He₄⁷⁺ as a rhombus: a two-sided bound from Temple's inequality, with the next level bounded by Sturmians

An electron moves around these fixed nuclei, with positions (x, y, z) in bohr:
  1: charge 2 at (0.435, 0, 0)
  2: charge 2 at (−0.435, 0, 0)
  3: charge 2 at (0, 0.25, 0)
  4: charge 2 at (0, −0.25, 0)
E is the ground-state energy. In atomic units, without the constant repulsion between the nuclei, H = −∇²/2 + V, where V is the sum over the nuclei of −(charge)/(distance from the nucleus). Write Δ for ∇².
A variational calculation with many Gaussians gives E ≈ −13.868 (computed). It guides the search, but the proof does not rely on it. The task is to bound E from both sides, without a basis set. Proved bounds are rounded outwards at each step, and the window comes from the printed bounds.

Let E₁ be the next level among states that are even in x, y and z, as the lowest one is. On these states (H − E)(H − E₁) ≥ 0, as no level lies between. For a trial state with mean ⟨H⟩ < E₁ and variance σ² = ⟨H²⟩ − ⟨H⟩², that gives
  ⟨H⟩ − σ²/(E₁ − ⟨H⟩) ≤ E ≤ ⟨H⟩ (Temple's inequality).
E₁ may be replaced by a proved lower bound that is still above ⟨H⟩, but not by a variational estimate, which is too high. So first bound E₁ from below.

Let T = (k² − ∇²)/2. By the Birman–Schwinger principle, H has as many levels below −k²/2 as −kT⁻¹V has eigenvalues above k. For one nucleus of charge Z, that operator's eigenvalues are Z/n, and its eigenfunctions are the Sturmians of shell n, which are hydrogen-like orbitals that all have the exponent k. Keep the shells n ≤ N on each nucleus, and raise its other eigenvalues to Z/(N + 1). In the inner product ⟨f|T|g⟩, that gives
  −kT⁻¹V ≤ C + F,
where the number C is the sum of Z/(N + 1) over the nuclei, and F is the sum of Z(1/n − 1/(N + 1)) times the projection on each shell that is kept. F has finite rank, so its eigenvalues are those of a small matrix of the Sturmians' overlaps. These are polynomials times exponentials, such as (1 + kR) exp(−kR) for two 1s Sturmians a distance R apart. If C plus F's second largest eigenvalue on these states is at most k, then E₁ ≥ −k²/2. Each step tries one more shell on each group of nuclei, up to N = 3, and keeps the best if it gains enough. Here are the smallest such k, rounded up, as shells are added, where N is listed for the groups of nuclei {1, 2} and {3, 4}:
  N | size of the matrix | C | k | F's two largest eigenvalues | −k²/2, rounded down
  1, 1 | 2 | 4.000 | 4.54 | 1.899, 0.534 | −10.4
  2, 1 | 4 | 3.333 | 4.08 | 2.577, 0.746 | −8.4
  1, 2 | 4 | 3.333 | 3.99 | 2.696, 0.654 | −8.0 (kept)
  2, 2 | 6 | 2.667 | 3.43 | 3.522, 0.759 | −5.9 (kept)
  1, 3 | 8 | 3.000 | 3.86 | 3.071, 0.856 | −7.5
  3, 2 | 10 | 2.333 | 3.3 | 3.909, 0.959 | −5.5 (kept)
  2, 3 | 10 | 2.333 | 3.36 | 3.884, 1.019 | −5.7
One more step, not shown, raises the bound by less than 5% of its distance from the computed E, so it is not kept. At k = 3.3, the condition was verified in interval arithmetic, which proves E₁ ≥ −5.5.

Terms that are alike share a coefficient, and are written as sums:
  Σ is over all the nuclei
  Σ_A is over nuclei 1 and 2
  Σ_B is over nuclei 3 and 4
  Σ_K is over the pairs (1, 3), (1, 4), (2, 3) and (2, 4), 0.50 apart
  Σ_L is over the pair (3, 4), 0.50 apart
  Σ_T is over the triples (1, 3, 4) and (2, 3, 4)
Inside a sum, a, b and d are the electron's distances from the first, second and third nucleus. So |∇a| = 1 and Δa = 2/a, and c = ∇a·∇b is the cosine of the angle between the directions to the two nuclei. Also r² = x² + y² + z².

Now take ψ = P, with P a combination of Slater-like functions, so that Hψ = VP − ΔP/2. The variance is the mean square of Hψ/ψ − ⟨H⟩, the deviation of the local energy. The tables of regions show where that is large, but do not steer the search. Each round scans a fixed list of functions, with exponents and constants sized from the variational calculation, skipping any that are nearly combinations of those in use. Of the candidates that do not raise ⟨H⟩ too far, it keeps the one that gives the least σ². The others shown are sampled afterwards, favouring a low σ² or ⟨H⟩ but leaving out near-ties with the one kept. These rounds are only computed, and the last state is then treated rigorously.

Using the computed E, draw an exponent at random near 0.9√(−2E), and round it. Start with equal orbitals on all the nuclei, P = Σ(exp(−4.7a)).
Then ⟨H⟩ ≈ −13.4 and σ² ≈ 45. Temple's correction is about 45/7.9 ≈ 5.7.

Round 1. The variance comes from these regions:
  region | probability | share of σ² | mean deviation there
  within 0.2 of nucleus 1 or 2 | 12% | 51% | 7
  within 0.2 of nucleus 3 or 4 | 15% | 37% | 3
  in between | 62% | 12% | −2.0
  over 0.5 from every nucleus | 11% | under 0.5% | −0.8
Some of the candidates have these Laplacians:
  f = Σ_K(exp(−2.35a − 4.7b)), Δf = Σ_K((−4.7/a − 9.4/b + 5.5225(5 + 4c)) exp(−2.35a − 4.7b)).
  f = z² exp(−6√(0.5 + r²)), Δf = (2 + 36r²z²/(0.5 + r²) + 6r²z²/((0.5 + r²)√(0.5 + r²)) − 42z²/√(0.5 + r²)) exp(−6√(0.5 + r²)).
  f = Σ_K((a − b)² exp(−2.35a − 2.35b)), Δf = Σ_K((4(a − b)/a − 4.7(a − b)²/a − 4(a − b)/b − 4.7(a − b)²/b + 4(1 − c) + 11.045(1 + c)(a − b)²) exp(−2.35a − 2.35b)).
  f = x² exp(−4.7√(0.2 + r²))/(0.2 + r²), Δf = (2/(0.2 + r²) − 32.9x²/((0.2 + r²)√(0.2 + r²)) − 14x²/(0.2 + r²)² + 22.09r²x²/(0.2 + r²)² + 23.5r²x²/((0.2 + r²)²√(0.2 + r²)) + 8r²x²/(0.2 + r²)³) exp(−4.7√(0.2 + r²)).
  f = Σ_K(ab exp(−7.5a − 7.5b)), Δf = Σ_K((2a/b + 2b/a − 15a(2 + c) − 15b(2 + c) + 2c + 112.5ab(1 + c)) exp(−7.5a − 7.5b)).
With the coefficients that minimize σ² for each of the 90 candidates, the results include:
  function | its coefficient | ⟨H⟩ | σ²
  Σ_K(exp(−2.35a − 4.7b)) | no gain (meaning under about 1%)
  z² exp(−6√(0.5 + r²)) | 180 | −12.960 | 37.5
  Σ_T(exp(−1.6a − 1.6b − 1.6d)) | 9.9 | −13.845 | 0.673
  Σ_K((a − b)² exp(−2.35a − 2.35b)) | −3.1 | −13.818 | 1.72
  x² exp(−4.7√(0.2 + r²))/(0.2 + r²) | 15 | −12.697 | 30.7
  Σ_K(ab exp(−7.5a − 7.5b)) | 110 | −13.518 | 12.1
Keep Σ_T(exp(−1.6a − 1.6b − 1.6d)). Rounded, P = Σ(exp(−4.7a)) + 10 Σ_T(exp(−1.6a − 1.6b − 1.6d)).
Then ⟨H⟩ ≈ −13.844 and σ² ≈ 0.67. Temple's correction is about 0.67/8.3 ≈ 0.081.

Round 2. The variance comes from these regions:
  region | probability | share of σ² | mean deviation there
  within 0.2 of nucleus 1 or 2 | 8% | 6% | 0.1
  within 0.2 of nucleus 3 or 4 | 17% | 37% | 0.5
  in between | 65% | 55% | −0.1
  over 0.5 from every nucleus | 10% | 2% | −0.28
Some of the candidates have these Laplacians:
  f = Σ_L((a + b) exp(−2.35a − 2.35b)), Δf = Σ_L((2/a − 4.7(a + b)/a + 2/b − 4.7(a + b)/b − 9.4(1 + c) + 11.045(1 + c)(a + b)) exp(−2.35a − 2.35b)).
  f = Σ_L((a − b) exp(−4.7a) + (b − a) exp(−4.7b)), Δf = Σ_L((2/a − 9.4(a − b)/a − 2/b + 9.4(c − 1) + 22.09(a − b)) exp(−4.7a) + (−2/a + 2/b − 9.4(b − a)/b + 9.4(c − 1) + 22.09(b − a)) exp(−4.7b)).
  f = Σ_A(a exp(−15a)), Δf = Σ_A((2/a − 60 + 225a) exp(−15a)).
  f = exp(−6√(0.5 + r²)), Δf = (36r²/(0.5 + r²) + 6r²/((0.5 + r²)√(0.5 + r²)) − 18/√(0.5 + r²)) exp(−6√(0.5 + r²)).
  f = Σ_B(exp(−15a)), Δf = Σ_B((225 − 30/a) exp(−15a)).
With the coefficients that minimize σ² for each of the 89 candidates, the results include:
  function | its coefficient | ⟨H⟩ | σ²
  Σ_T((a + b + d) exp(−1.6a − 1.6b − 1.6d)) | 1.3 | −13.858 | 0.190
  Σ_L((a + b) exp(−2.35a − 2.35b)) | 3.3 | −13.860 | 0.147
  Σ_L((a − b) exp(−4.7a) + (b − a) exp(−4.7b)) | no gain
  Σ_A(a exp(−15a)) | 0.56 | −13.845 | 0.659
  exp(−6√(0.5 + r²)) | 56 | −13.863 | 0.224
  Σ_B(exp(−15a)) | −0.067 | −13.847 | 0.625
Keep Σ_L((a + b) exp(−2.35a − 2.35b)). Rounded, P = Σ(exp(−4.7a)) + 7 Σ_T(exp(−1.6a − 1.6b − 1.6d)) + 3 Σ_L((a + b) exp(−2.35a − 2.35b)).
Then ⟨H⟩ ≈ −13.861 and σ² ≈ 0.15. Temple's correction is about 0.15/8.4 ≈ 0.018.

Round 3. The variance comes from these regions:
  region | probability | share of σ² | mean deviation there
  within 0.2 of nucleus 1 or 2 | 8% | 20% | −0.2
  within 0.2 of nucleus 3 or 4 | 15% | 18% | −0.05
  in between | 65% | 30% | −0.07
  over 0.5 from every nucleus | 12% | 32% | 0.6
Some of the candidates have these Laplacians:
  f = x² exp(−6√(0.2 + r²)), Δf = (2 + 36r²x²/(0.2 + r²) + 6r²x²/((0.2 + r²)√(0.2 + r²)) − 42x²/√(0.2 + r²)) exp(−6√(0.2 + r²)).
  f = Σ_A(a² exp(−4.7a)), Δf = Σ_A((6 − 28.2a + 22.09a²) exp(−4.7a)).
  f = r² exp(−4.7√(0.5 + r²)), Δf = (6 + 22.09r⁴/(0.5 + r²) + 4.7r⁴/((0.5 + r²)√(0.5 + r²)) − 32.9r²/√(0.5 + r²)) exp(−4.7√(0.5 + r²)).
  f = Σ_K(b² exp(−4.7a)), Δf = Σ_K((6 − 9.4b²/a + 22.09b² − 18.8bc) exp(−4.7a)).
  f = Σ_K((a + b)² exp(−2.35a − 2.35b)), Δf = Σ_K((4(a + b)/a − 4.7(a + b)²/a + 4(a + b)/b − 4.7(a + b)²/b + 4(1 + c) − 18.8(1 + c)(a + b) + 11.045(1 + c)(a + b)²) exp(−2.35a − 2.35b)).
  f = Σ_K(exp(−4.7b)/(0.3 + a)), Δf = Σ_K((−9.4/(b(0.3 + a)) + 22.09/(0.3 + a) − 2/(a(0.3 + a)²) + 9.4c/(0.3 + a)² + 2/(0.3 + a)³) exp(−4.7b)).
With the coefficients that minimize σ² for each of the 88 candidates, the results include:
  function | its coefficient | ⟨H⟩ | σ²
  x² exp(−6√(0.2 + r²)) | 6.2 | −13.8595 | 0.142
  Σ_A(a² exp(−4.7a)) | −2.1 | −13.8649 | 0.0627
  r² exp(−4.7√(0.5 + r²)) | −11 | −13.8657 | 0.0708
  Σ_K(b² exp(−4.7a)) | −0.20 | −13.8610 | 0.117
  Σ_K((a + b)² exp(−2.35a − 2.35b)) | −0.38 | −13.8655 | 0.0580
  Σ_K(exp(−4.7b)/(0.3 + a)) | no gain
Keep Σ_K((a + b)² exp(−2.35a − 2.35b)). Rounded, P = Σ(exp(−4.7a)) + 6.6 Σ_T(exp(−1.6a − 1.6b − 1.6d)) + 5.4 Σ_L((a + b) exp(−2.35a − 2.35b)) − 0.4 Σ_K((a + b)² exp(−2.35a − 2.35b)).
Then ⟨H⟩ ≈ −13.8653 and σ² ≈ 0.060. Temple's correction is about 0.060/8.4 ≈ 0.0071.
One more round finds a smaller σ², but it is below the search's preset floor on σ², so that state is not kept, and the search stops.

For the last state kept, integration with interval arithmetic on boxes, with separate bounds at the nuclei and far away, gives −13.86593 ≤ ⟨H⟩ ≤ −13.86474 and σ² ≤ 0.0601. Temple's correction is at most 0.0601/8.36 ≤ 0.00719, which proves −13.87312 ≤ E ≤ −13.86474, a window of 0.0084.